Replacing the long-range repulsion in a C₁₂H₁₂ non-Kekulé diradical with one hexagon by a short-range lower bound

The molecule is C₁₂H₁₂, with the SMILES [CH2]C1=CC(=C)C(=CC=C)C=C1[CH2]. Its 12 carbons, numbered in that order, have one π orbital each, and the 12 bonds are 1–2–3–4–5, 6–7–8–9, 10–11–12, 2–11, 4–6 and 6–10. The Hamiltonian is H = −t Σ hᵢⱼ + U Σ nᵢ↑nᵢ↓ + Σ Vᵢⱼ(nᵢ − 1)(nⱼ − 1), where hᵢⱼ = Σσ (c†ᵢσ cⱼσ + h.c.) hops along a bond. Here t = 2.4 eV and U = 8 eV. The geometry is idealized as flat, with bonds of 1.4 Å, regular rings, radial bonds from the rings and 120° angles in the chains; 4–6–7–8 and 6–7–8–9 are trans. The last sum has each pair of atoms once. At r Å apart, Vᵢⱼ is the screened form U/(2√(1 + 0.6117r²)) rounded to 0.01 eV, which at the shortest distances gives 2.70 eV at 1.40 Å, 1.87 eV at 2.42 Å and 1.66 eV at 2.80 Å.

E₀ is the lowest energy of this finite Pariser–Parr–Pople model with 12 π electrons. How much of the repulsion can a short-range model keep, while staying below it as an operator?

Bounds are rounded outwards (lower ones down, upper ones up), and the uniform repulsion W is rounded down. Errors come from the printed numbers.

Up to one-body terms the repulsion is ½Σᵢⱼ Vᵢⱼnᵢnⱼ, with Vᵢᵢ = U. Some of its rows are:
atom 1: 8.00, 2.70, 1.87, 1.31, 1.02, 1.16, 0.89, 0.78, 0.65, 1.31, 1.87, 1.66
atom 2: 2.70, 8.00, 2.70, 1.87, 1.31, 1.66, 1.16, 0.98, 0.78, 1.87, 2.70, 1.87
atom 3: 1.87, 2.70, 8.00, 2.70, 1.87, 1.87, 1.31, 1.02, 0.82, 1.66, 1.87, 1.31
atom 4: 1.31, 1.87, 2.70, 8.00, 2.70, 2.70, 1.87, 1.31, 1.02, 1.87, 1.66, 1.16
atom 5: 1.02, 1.31, 1.87, 2.70, 8.00, 1.87, 1.66, 1.16, 0.98, 1.31, 1.16, 0.89
atom 6: 1.16, 1.66, 1.87, 2.70, 1.87, 8.00, 2.70, 1.87, 1.31, 2.70, 1.87, 1.31

Put xᵢ = nᵢ − 1, so that Σxᵢ = 0; all eigenvalues below are on such neutral vectors. If V − W is positive semidefinite on them, dropping ½x·(V − W)x can only lower the energy. This is Onsager's argument, and it leaves the repulsion W and a one-body potential. The simpler model's ground state, tried in the full H, also gives an upper bound. A uniform on-site W can be as large as V's least eigenvalue, 4.578 eV, whose charge pattern is (0.11, −0.39, 0.29, −0.41, 0.13, 0.46, −0.22, 0.13, −0.03, −0.34, 0.40, −0.12). With W = 4.57 eV, the dropped term's mean in H's numerical ground state is spread over V's eigenvectors as follows.

eigenvalue v | ⟨x²⟩ along it | ½(v − 4.57)⟨x²⟩
4.578 | 0.5697 | 0.002
4.751 | 0.5064 | 0.046
4.911 | 0.4814 | 0.082
5.084 | 0.4686 | 0.120
5.357 | 0.4076 | 0.160
5.629 | 0.2962 | 0.157
6.029 | 0.2731 | 0.199
6.514 | 0.1863 | 0.181
7.623 | 0.1297 | 0.198
8.853 | 0.0971 | 0.208
10.836 | 0.0558 | 0.175

A small semidefinite program then chooses, for each of three ranges, a W that is positive semidefinite on neutral vectors and makes that mean nearly least, and V − W ⪰ 0 is checked exactly after rounding. The longest-ranged W is not shown. The table has each entry where some W isn't 0.

atom or pair | V | W on-site | W up to one bond
1 | 8.00 | 5.74 | 6.02
2 | 8.00 | 4.06 | 5.52
3 | 8.00 | 5.37 | 5.33
4 | 8.00 | 4.02 | 5.24
5 | 8.00 | 5.73 | 5.70
6 | 8.00 | 4.20 | 5.37
7 | 8.00 | 5.14 | 5.28
8 | 8.00 | 3.95 | 5.55
9 | 8.00 | 6.13 | 6.51
10 | 8.00 | 5.15 | 5.56
11 | 8.00 | 4.09 | 5.36
12 | 8.00 | 5.78 | 5.64
1–2 | 2.70 | 0 | 0.63
2–3 | 2.70 | 0 | 0.39
2–11 | 2.70 | 0 | 0.43
3–4 | 2.70 | 0 | 0.37
4–5 | 2.70 | 0 | 0.37
4–6 | 2.70 | 0 | 0.37
6–7 | 2.70 | 0 | 0.40
6–10 | 2.70 | 0 | 0.44
7–8 | 2.70 | 0 | 0.26
8–9 | 2.70 | 0 | 0.85
10–11 | 2.70 | 0 | 0.42
11–12 | 2.70 | 0 | 0.40

Each interacting model's energy is certified by Barta's inequality in Lieb's cone of spin-reflection-positive states, in about 5.0 s. The best determinant found, which breaks spin symmetry with |n↑ − n↓| up to 0.73, gives −20.044 eV, which is 1.767 eV above the last row's upper bound. Errors are measured from that bound, as shares of this correlation energy.

W | largest eigenvalue of V − W | dropped term's mean in H's state | Σ⟨nᵢ↑nᵢ↓⟩ in the simpler model | E₀ ≥ | E₀ ≤ | lower bound's error
none (Hartree) | 10.84 | 9.462 | degenerate | −34.312 | – | 707%
uniform on-site | 6.27 | 1.528 | 1.92 | −23.468 | −21.665 | 94%
on-site | 6.01 | 1.133 | 1.85 | −23.026 | −21.719 | 69%
up to one bond | 4.36 | 0.537 | 1.80 | −22.374 | −21.783 | 32%
up to two bonds | 2.88 | 0.320 | 1.77 | −22.141 | −21.800 | 19%
all of V | 0.00 | 0.000 | 1.74 | −21.812 | −21.811 | –

Cutting V off in the fluctuations x, while keeping the one-body potential, isn't safe. Taking U alone or U and the bonds' Vᵢⱼ as W leaves least eigenvalues of −3.42 and −3.97 eV in V − W, and gives energies of about −17.913 and −21.591 eV, both above E₀.